The transverse-field Ising model on an 11-site fragment of the kagome lattice, at Γ = 2

With Pauli matrices on 11 sites, H = C − Γ Σ Xᵢ and C = Σ J ZᵢZⱼ over 14 bonds:
J = 1 on 1–2, 2–4, 2–5, 3–6, 3–7, 4–5, 5–6, 5–8, 6–7, 6–8, 8–9, 9–10, 9–11, 10–11
Bound the lowest energy E₀.

Bounds are rounded outwards (lower ones down, upper ones up), and the values g(b) are rounded down before they are summed. Errors come from the printed bounds.

C is least, −6, in 162 configurations, such as {2,6,9} down, which frustrates 3–7, 4–5, 5–8, 10–11. So −6 − 11×2 = −28 ≤ E₀ ≤ −22, the energy with every X = 1. Give each site half of its bonds' energy, of size at most ½Σ|J|. Xᵢ anticommutes with that, so E₀ ≥ −√(2² + 0.5²) − 5×√(2² + 1²) − 3×√(2² + 1.5²) − 2×√(2² + 2²) ≥ −26.399. That ignores frustration. Sharing out only 0.7C, and bounding the rest by C's minimum, E₀ ≥ −0.3×6 − √(2² + 0.35²) − 5×√(2² + 0.7²) − 3×√(2² + 1.05²) − 2×√(2² + 1.4²) ≥ −26.085.

No off-diagonal element is positive, so E₀ ≥ min Hψ/ψ over configurations, for any ψ > 0 (Barta). Take ψ = r^(C/2) with r = 0.811. If flipping site i raises C by 2bᵢ, then Hψ/ψ = Σ g(bᵢ) with g(b) = −b/2 − 2×0.811ᵇ, which is at least −2.866 at b = 4, −2.567 at 3, −2.316 at 2, −2.122 at 1, −2 at 0, −1.967 at −1, −2.041 at −2, −2.25 at −3, −2.624 at −4. The worst configuration at each value of C:
C | configurations | down spins of the worst | Hψ/ψ
−6 | 162 | {2,6,9} | g(4) + 2g(3) + 2g(1) + 6g(0) ≥ −24.244
−4 | 324 | {3,5,9} | g(4) + g(3) + g(2) + g(1) + 5g(0) + 2g(−1) ≥ −23.805
−2 | 378 | {1,3…7,9} | 3g(3) + g(1) + 4g(0) + 3g(−2) ≥ −23.946
0 | 432 | {2,6} | g(4) + g(3) + g(1) + 4g(0) + g(−1) + 2g(−2) + g(−3) ≥ −23.854
2 | 324 | {2,9} | 2g(3) + g(1) + 3g(0) + g(−1) + 3g(−2) + g(−4) ≥ −23.97
4 | 216 | {2,10} | g(3) + g(2) + g(1) + 2g(0) + g(−1) + 3g(−2) + g(−3) + g(−4) ≥ −23.969
6 | 132 | {1,9} | g(3) + g(1) + 2g(0) + 2g(−1) + 3g(−2) + 2g(−4) ≥ −23.994
8 | 48 | {9} | g(3) + 2g(0) + 2g(−1) + 3g(−2) + g(−3) + 2g(−4) ≥ −24.122
10 | 26 | {10} | g(2) + g(0) + 2g(−1) + 3g(−2) + 2g(−3) + 2g(−4) ≥ −24.121
12 | 4 | {1} | g(1) + g(−1) + 5g(−2) + 2g(−3) + 2g(−4) ≥ −24.042
14 | 2 | {} | g(−1) + 5g(−2) + 3g(−3) + 2g(−4) ≥ −24.17
So Barta's bound is E₀ ≥ −24.244.

The eigenvector certifies −23.43555 ≤ E₀ ≤ −23.43554. It has mean X ≈ 0.95, and weight ≈ 0.24 on the 162 minima of C. Optimized Barta and Rayleigh bounds, with sizes counted after symmetry, and errors from that upper end relative to the 1.43554 that it gains below −22:
  log ψ ∝ C (1 parameter): −24.235 (56%) and −23.421 (1.0%)
  a weight per bond (12 parameters): −23.879 (31%) and −23.424 (0.80%)
  + ZᵢZⱼ at distance 2 (23 parameters, 0.2 s): −23.550 (8.0%) and −23.43502 (0.036%)
  + all ZᵢZⱼ (38 parameters, 0.4 s): −23.511 (5.3%) and −23.43535 (0.013%)
  + any function of each bᵢ (45 parameters, 0.6 s): −23.454 (1.3%) and −23.43552 (<0.01%)
Minimizing ⟨H⟩ subject only to ⟨O†O⟩ ≥ 0 needs no enumeration. It gives −23.494 (4.1%; 123 moments) with O spanned by 1 and single Paulis, −23.494 (4.1%; 258 moments) with bond ZZ too and −23.43584 (0.021%; 1458 moments, 1 s) with all bond strings.

The two simple lower bounds at other fields, each retuned, with wC shared out among the sites and the rest bounded by C's minimum:
Γ | w | anticommutation ≥ | r | Barta ≥ | E₀ ≤
0.25 | 0.1 | −8.52 | 0.49 | −7.82 | −7.34
1 | 0.35 | −16.05 | 0.704 | −14.36 | −13.41
3 | 1 | −36.13 | 0.8616 | −34.67 | −34.01
10 | 1 | −111.00 | 0.9527 | −110.59 | −110.33